Solvable potentials from below for a quadratic-plus-quartic potential in two dimensions

(a) A particle in two dimensions has H = −∇² + V with V = r⁴/4 + r²/4 (ħ²/2m = 1). E₀ < E₁ < … are its levels among radial states. Bound the first levels from below, each by its own solvable potential, and enclose the spacing E₁ − E₀.
(b) As in (a), with V = r⁴/4 + r².
(c) As in (a), with V = r⁴/4 + 4r².

Bounds are rounded outwards (lower ones down, upper ones up). Percentages and bounds on E₁ − E₀ come from the rounded numbers as printed.

(a) Here ∇²ψ = ψ″ + ψ′/r, with weight r.

By the min–max principle, V ≥ V₀ + C everywhere puts each level at least C above the matching level of V₀. The best V₀ can differ for each n.

Level n = 0. The harmonic potential V₀ = 25r²/36 has levels eₙ = (5/6)(4n + 2). Since
  V − V₀ + 1/5 = r⁴/4 − 4r²/9 + 1/5 = (1/4)(r² − 8/9)² + 1/405 ≥ 0
min–max gives E₀ ≥ 5/3 − 1/5 = 22/15.

Level n = 1. The harmonic potential V₀ = 25r²/16 has levels eₙ = (5/4)(4n + 2). Since
  V − V₀ + 7/4 = r⁴/4 − 21r²/16 + 7/4 = (1/4)(r² − 21/8)² + 7/256 ≥ 0
min–max gives E₁ ≥ 15/2 − 7/4 = 23/4.

Level n = 2. The harmonic potential V₀ = 9r²/4 has levels eₙ = (3/2)(4n + 2). Since
  V − V₀ + 4 = r⁴/4 − 2r² + 4 = (1/4)(r² − 4)² ≥ 0
min–max gives E₂ ≥ 15 − 4 = 11.

Upper bounds. The eigenvalues of H on any two-dimensional subspace, its Ritz values, lie above E₀ and E₁ in turn. Take φ = e^(−2r²/3) and the orthogonal χ = (r² − 3/4)φ. Matrix elements are taken as (g, Hh) = ∫(g′h′ + Vgh). Averaging over the normalized φ², ⟨rⁿ⁺²⟩/⟨rⁿ⟩ = 3(n + 2)/8, so ⟨r²⟩ = 3/4, ⟨r⁴⟩ = 9/8, ⟨r⁶⟩ = 81/32 and ⟨r⁸⟩ = 243/32. Then
  (φ, Hφ) = ⟨r⁴/4 + 73r²/36⟩ = 9/32 + 73/48 = 173/96
  (φ, Hχ) = ⟨r⁶/4 + 265r⁴/144 − 67r²/16⟩ = 81/128 + 265/128 − 201/64 = −7/16
  (χ, Hχ) = ⟨r⁸/4 + 119r⁶/72 − 527r⁴/64 + 585r²/64⟩ = 243/128 + 1071/256 − 4743/512 + 1755/256 = 1881/512
  ‖χ‖² = ⟨r⁴ − 3r²/2 + 9/16⟩ = 9/8 − 9/8 + 9/16 = 9/16
The Ritz values solve (E − 173/96)(E − 209/32) = 49/144, so E₀ ≤ 25/6 − √((227/96)² + 49/144) = 25/6 − 29√65/96 < 1.74 and E₁ ≤ 25/6 + √((227/96)² + 49/144) = 25/6 + 29√65/96 < 6.61.

So 1.46 ≤ E₀ ≤ 1.74 and 5.75 ≤ E₁ ≤ 6.61, which gives 4.01 ≤ E₁ − E₀ ≤ 5.15. Numerically (not certified) the levels are 1.724, 6.547 and 12.573, so the lower bounds 1.46, 5.75 and 11.00 miss by 5.5%, 17% and 33% of the first spacing.

(b) Level n = 0. The harmonic potential V₀ = 36r²/25 has levels eₙ = (6/5)(4n + 2). Since
  V − V₀ + 1/5 = r⁴/4 − 11r²/25 + 1/5 = (1/4)(r² − 22/25)² + 4/625 ≥ 0
min–max gives E₀ ≥ 12/5 − 1/5 = 11/5.

Level n = 1. The harmonic potential V₀ = 9r²/4 has levels eₙ = (3/2)(4n + 2). Since
  V − V₀ + 25/16 = r⁴/4 − 5r²/4 + 25/16 = (1/4)(r² − 5/2)² ≥ 0
min–max gives E₁ ≥ 9 − 25/16 = 119/16.

Level n = 2. With the same comparison to V₀ = 9r²/4, min–max gives E₂ ≥ 15 − 25/16 = 215/16.

Upper bounds. Take φ = e^(−3r²/4) and the orthogonal χ = (r² − 2/3)φ. Averaging over the normalized φ², ⟨rⁿ⁺²⟩/⟨rⁿ⟩ = (n + 2)/3, so ⟨r²⟩ = 2/3, ⟨r⁴⟩ = 8/9, ⟨r⁶⟩ = 16/9 and ⟨r⁸⟩ = 128/27. Then
  (φ, Hφ) = ⟨r⁴/4 + 13r²/4⟩ = 2/9 + 13/6 = 43/18
  (φ, Hχ) = ⟨r⁶/4 + 37r⁴/12 − 31r²/6⟩ = 4/9 + 74/27 − 31/9 = −7/27
  (χ, Hχ) = ⟨r⁸/4 + 35r⁶/12 − 92r⁴/9 + 85r²/9⟩ = 32/27 + 140/27 − 736/81 + 170/27 = 290/81
  ‖χ‖² = ⟨r⁴ − 4r²/3 + 4/9⟩ = 8/9 − 8/9 + 4/9 = 4/9
The Ritz values solve (E − 43/18)(E − 145/18) = 49/324, so E₀ ≤ 47/9 − √((17/6)² + 49/324) = 47/9 − 5√106/18 < 2.37 and E₁ ≤ 47/9 + √((17/6)² + 49/324) = 47/9 + 5√106/18 < 8.09.

So 2.20 ≤ E₀ ≤ 2.37 and 7.43 ≤ E₁ ≤ 8.09, which gives 5.06 ≤ E₁ − E₀ ≤ 5.89. Numerically (not certified) the levels are 2.358, 8.052 and 14.756, so the lower bounds 2.20, 7.43 and 13.43 miss by 2.8%, 11% and 23% of the first spacing.

(c) Level n = 0. The harmonic potential V₀ = 2601r²/625 has levels eₙ = (51/25)(4n + 2). Since
  V − V₀ + 1/36 = r⁴/4 − 101r²/625 + 1/36 = (1/4)(r² − 1/3)² + 19r²/3750 ≥ 0
min–max gives E₀ ≥ 102/25 − 1/36 = 3647/900.

Level n = 1. The harmonic potential V₀ = 121r²/25 has levels eₙ = (11/5)(4n + 2). Since
  V − V₀ + 441/625 = r⁴/4 − 21r²/25 + 441/625 = (1/4)(r² − 42/25)² ≥ 0
min–max gives E₁ ≥ 66/5 − 441/625 = 7809/625.

Level n = 2. The harmonic potential V₀ = 81r²/16 has levels eₙ = (9/4)(4n + 2). Since
  V − V₀ + 7/6 = r⁴/4 − 17r²/16 + 7/6 = (1/4)(r² − 17/8)² + 29/768 ≥ 0
min–max gives E₂ ≥ 45/2 − 7/6 = 64/3.

Upper bounds. Take φ = e^(−9r²/8) and the orthogonal χ = (r² − 4/9)φ. Averaging over the normalized φ², ⟨rⁿ⁺²⟩/⟨rⁿ⟩ = 2(n + 2)/9, so ⟨r²⟩ = 4/9, ⟨r⁴⟩ = 32/81, ⟨r⁶⟩ = 128/243 and ⟨r⁸⟩ = 2048/2187. Then
  (φ, Hφ) = ⟨r⁴/4 + 145r²/16⟩ = 8/81 + 145/36 = 1337/324
  (φ, Hχ) = ⟨r⁶/4 + 1289r⁴/144 − 307r²/36⟩ = 32/243 + 2578/729 − 307/81 = −89/729
  (χ, Hχ) = ⟨r⁸/4 + 1273r⁶/144 − 2755r⁴/162 + 793r²/81⟩ = 512/2187 + 10184/2187 − 44080/6561 + 3172/729 = 16556/6561
  ‖χ‖² = ⟨r⁴ − 8r²/9 + 16/81⟩ = 32/81 − 32/81 + 16/81 = 16/81
The Ritz values solve (E − 1337/324)(E − 4139/324) = 7921/104976, so E₀ ≤ 1369/162 − √((467/108)² + 7921/104976) < 4.118 and E₁ ≤ 1369/162 + √((467/108)² + 7921/104976) < 12.784.

So 4.052 ≤ E₀ ≤ 4.118 and 12.494 ≤ E₁ ≤ 12.784, which gives 8.376 ≤ E₁ − E₀ ≤ 8.732. Numerically (not certified) the levels are 4.1173, 12.7759 and 21.9906, so the lower bounds 4.052, 12.494 and 21.333 miss by 0.75%, 3.3% and 7.6% of the first spacing.